Is there a gap in a qubit chain with the move 010 ↔ 100?

Each site of an infinite chain has the states |0⟩, |1⟩, and H = Σhᵢ, where hᵢ acts on 3 consecutive sites as 2P₁ + (1/2)P₂, with orthogonal projectors on
P₁: 2|010⟩ − |100⟩
P₂: the span of |011⟩, |101⟩
Bound Δ, the infimum of the positive spectrum over all finite defects and domain walls between zero-energy states.

All bounds are rounded outwards (lower ones down, upper ones up). The percentage width comes from the printed bounds, as does the percentage after “at least”, which is rounded down.

The moves conserve the count N(1). Up to period 3, the repeating patterns on which no term acts are 0 and 1.

Upper bounds. H maps a finite defect in such patterns only to other shapes and positions of it, and any positive level among these is at least Δ (z is the Bloch phase per step, tried at ±1). A search of hundreds of defects for low levels gave these examples:
- …111 00 111… and …111 010 111… form a closed class, which stays in place. On it 10H = [[9,−8], [−8,31]]. Here the lowest level is (20 − √185)/10 ≤ 0.6399.
- …000 111… cannot move. On it H = 1/2.
- …000 1 000… only hops, in steps of 1. On it 5H = 10 − 4z − 4z⁻¹. At z = 1 this is 2/5.
- …111 000… reaches more than 1000 shapes. Keeping 3, 10, 40, 200, 1000 of them, always adding the narrowest neighbour (widths up to 3, 5, 7, 10, 12), and minimizing ⟨H²⟩/⟨H⟩, which ignores zero modes, gives Δ ≤ 0.246, 0.101, 0.08817, 0.087262, 0.0872473.

On 4 sites, h₁+h₂ splits the strings on which it acts into connected classes:
0010 0100 1000: [[8,−4,0], [−4,10,−4], [0,−4,2]]/5, eigenvalues 0, 6/5, 14/5
0011 (and 3 more with this spectrum): 1/2
0101 1001 (and 1 more with this spectrum): [[21,−8], [−8,4]]/10, characteristic polynomial 10x² − 25x + 2, eigenvalues (25 − √545)/20, (25 + √545)/20
1011: 1

On 5 sites, h₁+h₂+h₃ has these classes:
00010 00100 01000 10000: [[8,−4,0,0], [−4,10,−4,0], [0,−4,10,−4], [0,0,−4,2]]/5, characteristic polynomial x(x − 2)(25x² − 100x + 68), eigenvalues 0, (10 − 4√2)/5, 2, (10 + 4√2)/5
00011 (and 5 more with this spectrum): 1/2
00101 01001 10001: [[21,−8,0], [−8,20,−8], [0,−8,4]]/10, characteristic polynomial 50x³ − 225x² + 228x − 4, eigenvalues 0.0179, 1.50, 2.98
01010 01100 10010 10100 11000: [[37,−8,−8,0,0], [−8,9,0,0,0], [−8,0,20,−8,0], [0,0,−8,25,−8], [0,0,0,−8,4]]/10, eigenvalues 0.0856, 0.646, 1.43, 3.09, …
01011 10011: [[26,−8], [−8,9]]/10, characteristic polynomial 10x² − 35x + 17, eigenvalues (35 − √545)/20, (35 + √545)/20
01101 (and 3 more with this spectrum): 1
10101 11001: [[13,−4], [−4,2]]/5, characteristic polynomial 5x² − 15x + 2, eigenvalues (15 − √185)/10, (15 + √185)/10
11010 11100: [[21,−8], [−8,4]]/10, characteristic polynomial 10x² − 25x + 2, eigenvalues (25 − √545)/20, (25 + √545)/20

Lower bounds. Let εₘ be the least nonzero level of m consecutive terms with open ends. Terms more than 2 apart commute, so their products are ≥ 0, and ‖h‖ ≤ 2. Squaring the block and adding its translates, as Knabe did, then gives Δ ≥ (mεₘ − 2² × 2)/(m − 2), which no length below makes positive. More flexibly, a semidefinite program makes Σᵢⱼhᵢhⱼ/(m − |i − j|) − γΣhᵢ/m + Y⊗1 − 1⊗Y ≥ 0 on the block, where Y acts on the excited states of m − 1 terms, within each class of strings that they connect. Over all translates Y cancels and only distant products are missing, so H² ≥ γH and Δ ≥ γ.
m | largest matrix | εₘ ≥ | in the class of | unknowns in Y | γ | seconds
3 | 5 | 0.0178 | 00101 | 14 | 0.00493 | 0.07
4 | 9 | 0.00424 | 000101 | 46 | 0.0835 | 0.1
5 | 14 | 0.00104 | 0000101 | 136 | 0.08700 | 0.3
6 | 28 | 0.000259 | 00000101 | 415 | 0.087224 | 0.6
7 | 48 | 0.00006 | 000000101 | 1276 | 0.0872434 | 2
8 | 90 | 0.00001 | 0000000101 | – | not run | 0.2
9 | 165 | 0.000004 | 00000000101 | – | not run | 0.3

What mattered at m = 7. Each version of that inequality is limited by a worst block state (uncertified), whose products at distance 0, 1, … add up to about the best γ, in units of its energy. With Y = 0 it has ≈0, <1, 1, 3, 8, 26, 62% of its energy on successive terms, whereas Y forces equal shares.
version | % of its energy in the leading parts of h | products by distance | γ
Y = 0 | P₂: 62, P₁: 38 | 1.063, −1.229, ≈0, ≈0, ≈0, ≈0, ≈0 | none
no products beyond distance 2 | P₂: 76, P₁: 24 | 0.8581, −0.7279, −0.0674 | 0.0628
full | P₂: 76, P₁: 24 | 0.8623, −0.7548, −0.0372, 0.0160, 0.0010, 0.0001, ≈0 | 0.0872434

So 0.0872434 ≤ Δ ≤ 0.0872473, a width of 0.0045% of the upper bound. The level ε₉ ≤ 0.000005, with ≈0, ≈0, ≈0, <1, <1, 1, 6, 22, 71% of its energy on successive terms, lies at least 99% below Δ: the ends put it inside the bulk gap.